Order of two Bloch levels at Γ in a rectangular lattice with plane group pm

A particle in the infinite continuum has H = −∇² + V, with

V = −C₁ + 1.5 C₂ + 1.5 C₃
C₁ = cos y
C₂ = cos x cos y
C₃ = cos x sin y

The coordinates are the phases bᵢ·r of the cell's reciprocal basis, so ∇² = ∂x² + 2∂y², with energies in units of ħ²b₁²/2m. Reciprocal vectors G = (h, j) have integer entries, and |G|² = h² + 2j².

At Bloch vector k = (0, 0), sector A is odd under (x, y) → (−x, y). Sector B is even under (−x, y). Bound their lowest levels, E_A and E_B, and Δ = E_B − E_A.

Bounds are rounded outwards (lower ones down, upper ones up). Percentages, and bounds on Δ for this V, come from the printed numbers.

Term by term V ≥ −(1×1 + 1.5×1 + 1.5×1) = −4, and subdividing the cell proves V ≥ v = −2.92.

Sector A has symmetrized waves of kinetic energy 1, 3, 3, …, of which eight are needed.

function | kinetic energy t | mean square
f₁ = sin x | 1 | 1/2
f₂ = sin x cos y | 3 | 1/4
f₃ = sin 2x | 4 | 1/2
f₄ = sin 2x sin y | 6 | 1/4
f₅ = sin 2x cos y | 6 | 1/4
f₆ = sin x cos 2y | 9 | 1/4
f₇ = sin 2x sin 2y | 12 | 1/4
f₈ = sin 2x cos 2y | 12 | 1/4

C₁f₁ = f₂
C₂f₁ = (1/2) f₅
C₃f₁ = (1/2) f₄
Vf₁ = −f₂ + 0.75 f₄ + 0.75 f₅
C₁f₂ = (1/2) f₁ + (1/2) f₆
C₂f₂ = (1/4) f₃ + (1/4) f₈
C₃f₂ = (1/4) f₇
Vf₂ = −0.5 f₁ + 0.375 f₃ − 0.5 f₆ + 0.375 f₇ + 0.375 f₈

So f₁ has energy θ = 1, and squared couplings (after normalization) w₂ = 1²/2 = 0.5, w₄ = 0.75²/2 = 0.28125 and w₅ = 0.75²/2 = 0.28125. Orthogonal to f₁ and f₂, H ≥ t + v ≥ 3 − 2.92 = 0.08. So E = 0.07 is a lower bound if the Schur complement of H − E on f₁ and f₂ is nonnegative. Each other function lowers that by at most the product of its couplings over t + v − E, which leaves 1/2 × [[a, b], [b, c]], with
a = 0.93 − 0.5625/3.01 ≥ 0.743
c = 1.465 − 0.140625/1.01 − 0.125/6.01 − 0.140625/9.01 ≥ 1.289
b = −0.5
As a > 0 and ac ≥ b², E_A ≥ 0.07. From above, f₁ + u f₂ has energy (1 − u + 1.5 u²)/(1 + 0.5 u²), and u = 0.45 gives E_A ≤ 0.78.

Sector B starts at t = 0, 1, 2, …, of which eight are needed.

function | t | mean square
g₁ = 1 | 0 | 1
g₂ = cos x | 1 | 1/2
g₃ = cos y | 2 | 1/2
g₄ = cos x cos y | 3 | 1/4
g₅ = cos x sin y | 3 | 1/4
g₆ = cos 2y | 8 | 1/2
g₇ = cos x cos 2y | 9 | 1/4
g₈ = cos x sin 2y | 9 | 1/4

C₁g₁ = g₃
C₂g₁ = g₄
C₃g₁ = g₅
Vg₁ = −g₃ + 1.5 g₄ + 1.5 g₅
C₁g₃ = (1/2) g₁ + (1/2) g₆
C₂g₃ = (1/2) g₂ + (1/2) g₇
C₃g₃ = (1/2) g₈
Vg₃ = −0.5 g₁ + 0.75 g₂ − 0.5 g₆ + 0.75 g₇ + 0.75 g₈

Here θ = 0, and w₃ = 1²/2 = 0.5, w₄ = 1.5²/4 = 0.5625 and w₅ = 1.5²/4 = 0.5625. Keeping g₁ and g₃, with E = −2.08 below 1 − 2.92:
a = 2.08 − 1.125/2.16 ≥ 1.559
c = 2.04 − 0.28125/0.16 − 0.125/7.16 − 0.28125/8.16 ≥ 0.23
b = −0.5
As a > 0 and ac ≥ b², E_B ≥ −2.08. From above, g₁ + u g₃ has energy (−u + u²)/(1 + 0.5 u²), and u = 0.45 gives E_B ≤ −0.22.

So far −2.86 ≤ Δ ≤ −0.29, which already puts B lower. Now let P project on a sector's n functions of least kinetic energy, listed above or not. Ritz's upper bound ignores the rest. Schur's lower bound keeps the couplings to them, but lowers V to −2.92 among them. Aronszajn's lowers W = V + 2.92 ≥ 0 to WP(PWP)⁻¹PW, and also bounds the second level, which Temple's inequality needs.

sector | n | Ritz (upper) | Schur | Aronszajn | Temple | (upper − best lower)/splitting | time
A | 1 | 1.00 | −0.35 | −0.20 | no bound | 91% | 3 ms
A | 3 | 0.78 | 0.50 | 0.54 | −1.38 | 18% | 4 ms
A | 9 | 0.6579 | 0.6503 | 0.6506 | 0.6246 | 0.55% | 3 ms
A | 20 | 0.652163 | 0.652125 | 0.652126 | 0.651791 | 0.0028% | 4 ms
A | 44 | 0.65213049 | 0.65213048 | 0.65213048 | 0.65213043 | 7.6×10⁻⁷% | 7 ms
B | 1 | 0.00 | −1.93 | −1.93 | no bound | 146% | 3 ms
B | 4 | −0.28 | −1.25 | −1.03 | −11.34 | 57% | 20 ms
B | 9 | −0.637 | −0.687 | −0.680 | −0.968 | 3.2% | 3 ms
B | 21 | −0.67085 | −0.67123 | −0.67121 | −0.67736 | 0.027% | 3 ms
B | 47 | −0.67117271 | −0.67117274 | −0.67117274 | −0.67117361 | 2.3×10⁻⁶% | 7 ms

Hence −1.32330323 ≤ Δ ≤ −1.32330319, and B is lower. Among all the levels at this k (uncertified), E_A is band 3 and E_B is band 1.

First-order perturbation theory gives Δ = −1. Second order gives 1 − 0.5/2 − 0.5625/5 ≈ 0.638 for A, which is provably too low, by about 1.1% of |Δ|. For B it gives 0 − 0.5/2 − 1.125/3 ≈ −0.625, which is provably too high, by about 3.5% of |Δ|.

With λV in place of V, the two unrounded second-order sums predict Δ ≈ −1 − 0.2625 λ².

λ | predicted | certified Δ
−1 | −1.26 | [−1.33, −1.32]
0.25 | −1.02 | [−1.02, −1.01]
0.5 | −1.07 | [−1.08, −1.07]
1 | −1.26 | [−1.33, −1.32]
2 | −2.05 | [−2.09, −2.08]
4 | −5.20 | [−3.37, −3.36]